A ladder of bounds on the lowest ¹Σ⁺, ³Σ⁺ and ³Π levels of two electrons on charges 3/2, 3/2, 1 and 3/2 (line, R = 1.5 bohr)

Two electrons move in the continuum around fixed point charges: X(1), X(2), X(3) and X(4) lie on a line in that order, with spacing R, where R = 1.5. In atomic units Ĥ = h₁ + h₂ + 1/r₁₂, with h = −∇²/2 − (3/2)/r_X(1) − (3/2)/r_X(2) − 1/r_X(3) − (3/2)/r_X(4). Energies omit the Coulomb energy among the centres, 2·(3/2)/1.5 + (9/4)/1.5 + (3/2)/3 + (9/4)/3 + (9/4)/4.5 = 5.25. The point group is C∞v, of whose rotations about the z axis only multiples of 45° are used to sort the states. In each of the sectors ¹Σ⁺ (totally symmetric), ³Σ⁺ and ³Π (transforming like x), the levels are E₀ ≤ E₁ ≤ …, with each multiplet counted once. Enclose E₀.

Bounds are rounded outwards (lower ones and ρ down, upper ones up). Percentage gaps come from the printed numbers.

The simplest bound unites the centres. With the hydrogen-like g_A = −∇²/2 − 5.5/r_A, h = (3/11)g_X(1) + (3/11)g_X(2) + (2/11)g_X(3) + (3/11)g_X(4), so dropping the repulsion and filling each g's shells gives at least −30.25 for singlets (1s²) and −18.90625 for triplets (1s 2s). The states of h below −0.82 are counted by the eigenvalues above 1 of its Birman–Schwinger kernel. Expanding that in 1540 Sturmians, with a bound on the rest, shows that eigenvalue number 24 is at most 0.978, so there are only 23: 9×σ + 5×π + 2×δ. Gaussian orbitals |i⟩ approximate those, and 3×σ + 2×π more allow for correlation. Bounds on their residuals prove h ≥ Σ eᵢ|i⟩⟨i| − 0.82(1 − P), where P projects on all 30. These are the main ones used below, with their radius about the centre of charge, their mean inverse distance from each kind of centre (which shows where they sit) and their e:

orbital | √⟨r²⟩ | ⟨1/r_X(1)⟩ | ⟨1/r_X(2)⟩ | ⟨1/r_X(3)⟩ | ⟨1/r_X(4)⟩ | e
1σ | 1.37 | 0.78 | 1.43 | 0.72 | 0.36 | −3.359
2σ | 2.00 | 0.57 | 0.55 | 0.93 | 0.98 | −2.838
3σ | 2.23 | 1.01 | 0.73 | 0.55 | 0.73 | −2.431
4σ | 2.23 | 0.56 | 0.78 | 0.86 | 0.78 | −1.832
1π | 2.0 | 0.45 | 0.62 | 0.55 | 0.36 | −1.824
2π | 2.7 | 0.41 | 0.44 | 0.47 | 0.44 | −1.449
3π | 3.5 | 0.36 | 0.39 | 0.37 | 0.34 | −1.087

¹Σ⁺ has 12·13/2 (σ⊗σ) + 7·8/2 (π⊗π) + 2·3/2 (δ⊗δ) = 109 configurations. ³Σ⁺ has 12·11/2 (σ⊗σ) + 7·6/2 (π⊗π) + 2·1/2 (δ⊗δ) = 88 configurations. ³Π has 12·7 (σ⊗π) + 7·2 (π⊗δ) = 98 configurations. Without repulsion a configuration has its bare energy, the sum of its e. A state with an electron outside P is only known to lie above −3.359 − 0.82 = −4.179, a ceiling on every bound from these orbitals. Bazley's projection restores part of the repulsion: by Cauchy–Schwarz, 1/r₁₂ is at least the operator that is (Q r₁₂ Q)⁻¹ on a set Q of configurations and 0 elsewhere, so that replacement lowers every level.

Alone in Q, a configuration is lifted by 1/⟨r₁₂⟩, which is less than its true ⟨1/r₁₂⟩, while the others stay at their bare energies. The lowest few are:

sector | configuration | bare | ⟨r₁₂⟩ | bare + 1/⟨r₁₂⟩ | ⟨1/r₁₂⟩
¹Σ⁺ | (1σ)² | −3.359 − 3.359 = −6.718 | 1.500 | −6.05 | 0.909
¹Σ⁺ | 1σ 2σ | −3.359 − 2.838 = −6.197 | 2.110 | −5.72 | 0.655
¹Σ⁺ | 1σ 3σ | −3.359 − 2.431 = −5.790 | 2.116 | −5.32 | 0.749
¹Σ⁺ | (2σ)² | −2.838 − 2.838 = −5.676 | 2.238 | −5.23 | 0.693
³Σ⁺ | 1σ 2σ | −3.359 − 2.838 = −6.197 | 2.725 | −5.83 | 0.425
³Σ⁺ | 1σ 3σ | −3.359 − 2.431 = −5.790 | 2.402 | −5.37 | 0.488
³Σ⁺ | 2σ 3σ | −2.838 − 2.431 = −5.269 | 3.417 | −4.98 | 0.370
³Σ⁺ | 1σ 4σ | −3.359 − 1.832 = −5.191 | 2.488 | −4.79 | 0.494
³Π | 1σ 1π | −3.359 − 1.824 = −5.183 | 2.333 | −4.75 | 0.503
³Π | 1σ 2π | −3.359 − 1.449 = −4.808 | 2.864 | −4.46 | 0.413
³Π | 2σ 1π | −2.838 − 1.824 = −4.662 | 2.756 | −4.30 | 0.424
³Π | 1σ 3π | −3.359 − 1.087 = −4.446 | 3.472 | −4.16 | 0.358

With Q made of all configurations of the lowest orbitals (31 s in all), each sector's first two levels are bounded as follows:

orbitals | size of Q in ¹Σ⁺ | E₀ ≥ | E₁ ≥ | size of Q in ³Σ⁺ | E₀ ≥ | E₁ ≥ | size of Q in ³Π | E₀ ≥ | E₁ ≥
1 | 1 | −6.197 | −6.052 | 0 | −6.197 | −5.790 | 0 | −5.183 | −4.808
2 | 3 | −6.049 | −5.790 | 1 | −5.831 | −5.790 | 0 | −5.183 | −4.808
3 | 6 | −6.033 | −5.689 | 3 | −5.816 | −5.362 | 0 | −5.183 | −4.808
4 | 10 | −6.026 | −5.667 | 6 | −5.809 | −5.348 | 0 | −5.183 | −4.808
7 | 16 | −6.016 | −5.665 | 10 | −5.808 | −5.347 | 5 | −4.808 | −4.748
12 | 25 | −6.015 | −5.660 | 16 | −5.807 | −5.346 | 14 | −4.743 | −4.452
23 | 63 | −6.009 | −5.656 | 47 | −5.806 | −5.339 | 55 | −4.733 | −4.440
26 | 79 | −6.003 | −5.653 | 61 | −5.804 | −5.333 | 72 | −4.728 | −4.439
30 | 109 | −5.993 | −5.645 | 88 | −5.804 | −5.331 | 98 | −4.725 | −4.434

For a normalized ψ of K symmetrized correlated Gaussians, λ = ⟨Ĥ⟩ is an upper bound and r = (Ĥ − λ)ψ is the residual. If λ < ρ ≤ E₁, then (Ĥ − E₀)(Ĥ − ρ) ≥ 0, which gives Temple's E₀ ≥ λ − ‖r‖²/(ρ − λ). Even with half its kinetic energy, h is certified to stay above −5. So with T the electrons' kinetic energy and any s > 0, Ĥ + c ≥ (T + s)/2 for c = 10 + s/2. Dividing the product by Ĥ + c discounts the residual's short wavelengths, and gives the weighted bound E₀ ≥ λ − μ(ρ + c)/(ρ − λ) for a certified μ ≥ 2⟨r|(T + s)⁻¹|r⟩. Both norms are rounded up far enough to cover the rounding of λ.

¹Σ⁺ has ρ = −5.645, s = 2 and c = 11:

K | λ | ‖r‖² | μ | Temple's bound | weighted bound | seconds
4 | −5.803 | 2.88 | 0.225 | −24.1 | −13.429 | 0.3
8 | −5.888 | 2.42 | 0.123 | −15.85 | −8.599 | 0.5
16 | −5.938 | 2.01 | 0.0538 | −12.80 | −6.922 | 1.1
32 | −5.958 | 1.13 | 0.0139 | −9.57 | −6.196 | 2.3
64 | −5.9632 | 0.562 | 0.00252 | −7.73 | −6.0057 | 5.7
128 | −5.96410 | 0.264 | 0.000288 | −6.792 | −5.96894 | 16
256 | −5.964200 | 0.0978 | 2.72×10⁻⁵ | −6.271 | −5.964657 | 57

In the last row ρ − λ = 0.319200, so the weighted bound subtracts 2.72×10⁻⁵·5.355/0.319200 ≤ 0.000457.

³Σ⁺ has ρ = −5.331, s = 2 and c = 11:

K | λ | ‖r‖² | μ | Temple's bound | weighted bound | seconds
4 | −5.636 | 3.18 | 0.228 | −16.1 | −9.874 | 0.2
8 | −5.731 | 2.53 | 0.108 | −12.06 | −7.262 | 0.5
16 | −5.774 | 1.91 | 0.0414 | −10.09 | −6.304 | 1.1
32 | −5.790 | 1.07 | 0.00937 | −8.13 | −5.906 | 2.2
64 | −5.7935 | 0.512 | 0.00147 | −6.91 | −5.8116 | 5.9
128 | −5.79409 | 0.226 | 0.000176 | −6.283 | −5.79625 | 16
256 | −5.794155 | 0.0839 | 1.69×10⁻⁵ | −5.976 | −5.794362 | 56

In the last row ρ − λ = 0.463155, so the weighted bound subtracts 1.69×10⁻⁵·5.669/0.463155 ≤ 0.000207.

³Π has ρ = −4.434, s = 2 and c = 11 (its Gaussians also reach ³Φ, which Bazley's bound puts above −4.179):

K | λ | ‖r‖² | μ | Temple's bound | weighted bound | seconds
4 | −4.626 | 1.61 | 0.123 | −13.02 | −8.833 | 0.2
8 | −4.678 | 1.22 | 0.0492 | −9.68 | −6.002 | 0.7
16 | −4.701 | 0.952 | 0.0219 | −8.27 | −5.240 | 1.5
32 | −4.710 | 0.493 | 0.00556 | −6.50 | −4.843 | 3.7
64 | −4.7126 | 0.294 | 0.00125 | −5.77 | −4.7421 | 8.7
128 | −4.71311 | 0.120 | 0.000204 | −5.144 | −4.71791 | 27
256 | −4.71318 | 0.0507 | 5.60×10⁻⁵ | −4.895 | −4.71450 | 96

In the last row ρ − λ = 0.27918, so the weighted bound subtracts 5.60×10⁻⁵·6.566/0.27918 ≤ 0.00132.

Here are the lower bounds together. In brackets is each one's gap to the best upper bound, relative to the ionization energy (the ion's ground energy, from a separate trial function, less this level's upper bound: −3.356 + 5.964 = 2.608 for ¹Σ⁺, −3.356 + 5.794 = 2.438 for ³Σ⁺, −3.356 + 4.713 = 1.357 for ³Π).

method | ¹Σ⁺ | ³Σ⁺ | ³Π
united centres | −30.25 (931%) | −18.907 (538%) | −18.907 (1046%)
bare | −6.718 (29%) | −6.197 (17%) | −5.183 (35%)
Bazley, one configuration | −6.197 (8.9%) | −5.831 (1.5%) | −4.808 (7.0%)
Bazley, 30 orbitals | −5.993 (1.1%) | −5.804 (0.40%) | −4.725 (0.87%)
Temple | −6.271 (12%) | −5.976 (7.5%) | −4.895 (13%)
weighted | −5.964657 (0.018%) | −5.794362 (0.0085%) | −4.71450 (0.097%)
E₀ ∈ | [−5.964657, −5.964200] | [−5.794362, −5.794155] | [−4.71450, −4.71318]

³Σ⁺ − ¹Σ⁺ is in [0.169838, 0.170502], and the first row whose bound on ³Σ⁺ proves that order is "Bazley, one configuration". ³Π − ¹Σ⁺ is in [1.249700, 1.251477], and the first row whose bound on ³Π proves that order is "bare". Adding 5.25 for the centres puts ¹Σ⁺ above −0.715, at least 1.535 above separated centres with one 1s electron on a charge 3/2 and one 1s electron on another charge 3/2 (−9/8 − 9/8 = −2.25). Adding 5.25 for the centres puts ³Σ⁺ above −0.545, at least 1.705 above separated centres with one 1s electron on a charge 3/2 and one 1s electron on another charge 3/2. The lowest triplet is ³Σ⁺, as the same methods give ³Π ≥ −4.71450, ³Δ ≥ −4.191 and at least −4.179 in every other sector. The last trial functions have these means, which are not bounds (Σ runs over the electrons, and equivalent centres are averaged):

state | kinetic energy | r₁₂ | 1/r₁₂ | Σ1/r_X(1) | Σ1/r_X(2) | Σ1/r_X(3) | Σ1/r_X(4)
¹Σ⁺ | 2.101 | 2.24 | 0.588 | 1.447 | 2.236 | 1.574 | 1.036
³Σ⁺ | 2.417 | 3.04 | 0.372 | 1.346 | 1.837 | 1.547 | 1.507
³Π | 1.865 | 2.72 | 0.429 | 1.202 | 1.883 | 1.232 | 0.765